Nucleation of superconductivity in a film in a uniform magnetic field

The linearized Ginzburg–Landau operator H = −∂²/∂x² + (−i∂/∂y − A(x))² acts in the continuum strip, with ∂ψ/∂x = 0 at x = 0 and ∂ψ/∂x = 0 at x = 1. The field B = A′ is 1 for 0 < x < 1, and A(0) = 0. Enclose E, the bottom of the spectrum.

Bounds are rounded outwards (lower ones down, upper ones up), and the least values of G and the parabolas' minima are rounded down. Gaps come from the printed numbers.

Here A = x. For ψ = e^(iky)f(x), the potential for f is (A − k)², with lowest level E(k).

From above, take f = 1 on 0 < x < 1. It has ∫f′² = 0.
x | ∫f² | ∫Af² | ∫A²f²
0 to 1 | 1 | 1/2 | 1/3
The best k is ⟨A⟩ ≈ 0.5000, with energy 0 + 0.3333 − 0.2500, so E ≤ 0.084.

At k = 0.5, for any continuous F, expanding ∫(f′ + Ff)² ≥ 0 bounds E(k) by the least of G = F′ − F² + (A − 0.5)².
x | F | G | least
0 to 0.25 | −0.04x | 0.21 − x + 0.9984x² | 0.022
0.25 to 0.5 | −0.02 + 0.04x | 0.2896 − 0.9984x + 0.9984x² | 0.040
0.5 to 0.75 | −0.02 + 0.04x | 0.2896 − 0.9984x + 0.9984x² | 0.040
0.75 to 1 | 0.04 − 0.04x | 0.2084 − 0.9968x + 0.9984x² | 0.022
The boundary terms have the right sign, as F(0) = 0 ≥ 0 and F(1) = 0 ≤ 0, so E(0.5) ≥ 0.022, against an uncertified estimate of 0.083.

A ranges from 0 to 1, and beyond those k the potential only rises. In between, E(k) − k² is a minimum of functions linear in k, so it's concave and lies above its chords. Fine step potentials bound E(k) at each node:
k | E(k) ≥ | parabola below E back to the last node (rounded) | its minimum
0 | 0.324 | – | –
0.5 | 0.083 | k² − 0.9820k + 0.3240 | 0.082 at 0.49
1 | 0.324 | k² − 1.0180k + 0.3420 | 0.082 at 0.51
The weakest stretch, 0 to 0.5, gives E ≥ 0.082.

Finite elements at k = 0.5 give E ≤ 0.083217. Adding nodes where the bound is weakest, with each E(k) bounded to five places:
nodes | weakest k | lower | gap/max abs(B) | seconds
2 | 0.50 | 0.0749 | 0.0083 | 0.02
4 | 0.51 | 0.08311 | 1.1e-4 | 0.03
5 | 0.50 | 0.083177 | 4.0e-5 | 0.04
With 5 nodes, the parabolas stay above the unrounded upper bound outside [0.4, 0.6], so any minimizing k lies there.

At k = 0.5, ⟨x⟩ ≈ 0.50, ⟨(A − k)²⟩ ≈ 0.0830 and E″ ≈ 1.9 (uncertified). The commutator bound H ≥ B ≥ 1 is false here, as it omits a boundary term.